Gap between bands −2 and −1 in the continuum model of graphene twisted by 1°, with a 100 meV bias

Write wave vectors in the basis of two unit moiré reciprocal vectors, the second 60° anticlockwise of the first, so that G has integer entries and K = (1/3, 1/3). In one valley and in meV, layer 1 has 300 σ·p + 50 with p = k + G + K, and layer 2 has 300 σ·p − 50 with p = k + G − K. Tunnelling from 2 to 1 is T = Σ (110 σ·n) exp(iq·r), over q = (−1/3, −1/3), (2/3, −1/3), (−1/3, 2/3), where n is q's direction turned anticlockwise by 90°. Number the bands in order as …, −1, 1, …, continuing from the bare cones. Bound Δ = min E₋₁(k) − max E₋₂(k).

Bounds, including those on ‖W‖ and |k| below, are rounded outwards (lower ones down, upper ones up). Percentages and bounds on Δ come from the printed numbers.

T has two off-diagonal entries, each 110 times a sum of three phases. So W, which is all of H but the kinetic term, has ‖W‖ ≤ 3×110 + 50 = 380.

H has no lowest level, so a truncated matrix A gives no bound by itself. In the window |E| < 160, and for |k| ≤ 0.578, an omitted wave keeps a margin d = 300(|G ± K| − 0.578) − 380 − 160. If every d is positive, the omitted block of H − E has an inverse between ±1/d, even while W is being switched on. So by the Schur complement, with N states kept, bands −2 and −1 lie between levels N/2 − 1 and N/2 of A − R and the same levels of A + R, where R = Σ W|p⟩⟨p|W/d over the omitted states. A bound counts only if it falls inside the window. Where a coarse search puts the edges:

states | least d | E₋₂ at (0, 1/12), in A | certified | E₋₁ at Γ, in A | certified
24 | 300(√(7/3) − 0.578) − 540 ≈ −255 | −80.71 | no bound | −13.99 | no bound
48 | 300(√(13/3) − 0.578) − 540 ≈ −89 | −79.92 | no bound | −14.25 | no bound
108 | 300(√(25/3) − 0.578) − 540 ≈ 153 | −80.072 | [−80.074, −80.070] | −14.058 | [−14.059, −14.056]

In A, E₋₂ is too low with 24 states and too high with 48 states, and E₋₁ is too low with 48 states and too high with 24 states. Threefold rotations leave 1/3 of the zone, a polygon with corners Γ = (0, 0), M′ = (1/2, −1/2), M = (0, 1/2), K′ = (2/3, −1/3) and K = (1/3, 1/3).

k | bare cones | E₋₂ | E₋₁
Γ | −173, −173 | [−81.8, −81.7] | [−14.1, −14.0]
M′ | −87, −87 | [−109.8, −109.7] | [−5.8, −5.6]
K | −173, 0 | [−108.0, −107.8] | [0.7, 0.8]
K′ | −173, 0 | [−134.4, −134.1] | [−0.8, −0.7]

A is affine in k. On a triangle, the top Ritz value of A + R in the centre's states up to band −2 is convex, and so greatest at a corner. Six triangles give E₋₂ ≤ −57.4:

corners | top Ritz value there
Γ, M, (1/6, 1/6) | −58.0, −99.4, −89.5
Γ, (1/3, −1/6), K | −58.0, −79.4, −89.9
Γ, M′, (1/3, −1/6) | −57.4, −99.0, −90.7
(1/6, 1/6), M, K | −88.3, −103.6, −103.7
(1/3, −1/6), M′, K′ | −88.6, −103.4, −127.4
(1/3, −1/6), K′, K | −85.1, −117.2, −83.4

For E₋₁, add to A − R a large multiple of the projector on the centre's states up to band −2. By its rank, the least eigenvalue is still at most the level that bounds E₋₁. That is concave, and so least at a corner. Six triangles give E₋₁ ≥ −35.0:

corners | least eigenvalue there
Γ, M, (1/6, 1/6) | −35.0, −18.8, −10.0
Γ, (1/3, −1/6), K | −35.0, −21.3, −29.0
Γ, M′, (1/3, −1/6) | −32.9, −20.9, −11.9
(1/6, 1/6), M, K | −13.1, −12.2, −5.4
(1/3, −1/6), M′, K′ | −14.3, −12.9, −7.0
(1/3, −1/6), K′, K | −17.4, −16.6, −28.1

Conversely, E₋₂ ≥ −79.938 at (1/12, −1/24), found by the bisection below, and E₋₁ ≤ −14.056 at Γ, so Δ ≤ 65.882. The slack is the distance to that, as a share of its size. Now bisect the worst cell repeatedly, each half keeping its parent's bound if that is better.

triangles | max E₋₂ ≤ | min E₋₁ ≥ | Δ ≥ | slack | time
6 + 6 | −57.4 | −35.0 | 22.4 | 66% | 0.4 s
24 + 24 | −78.5 | −17.2 | 61.3 | 7.0% | 1.9 s
100 + 100 | −79.879 | −14.061 | 65.818 | 0.097% | 8.0 s

So 65.818 ≤ Δ ≤ 65.882 meV. Discarding the cells whose bounds rule them out puts the maximum within 0.096 of (1/12, −1/24) and the minimum within 0.019 of Γ, up to symmetry.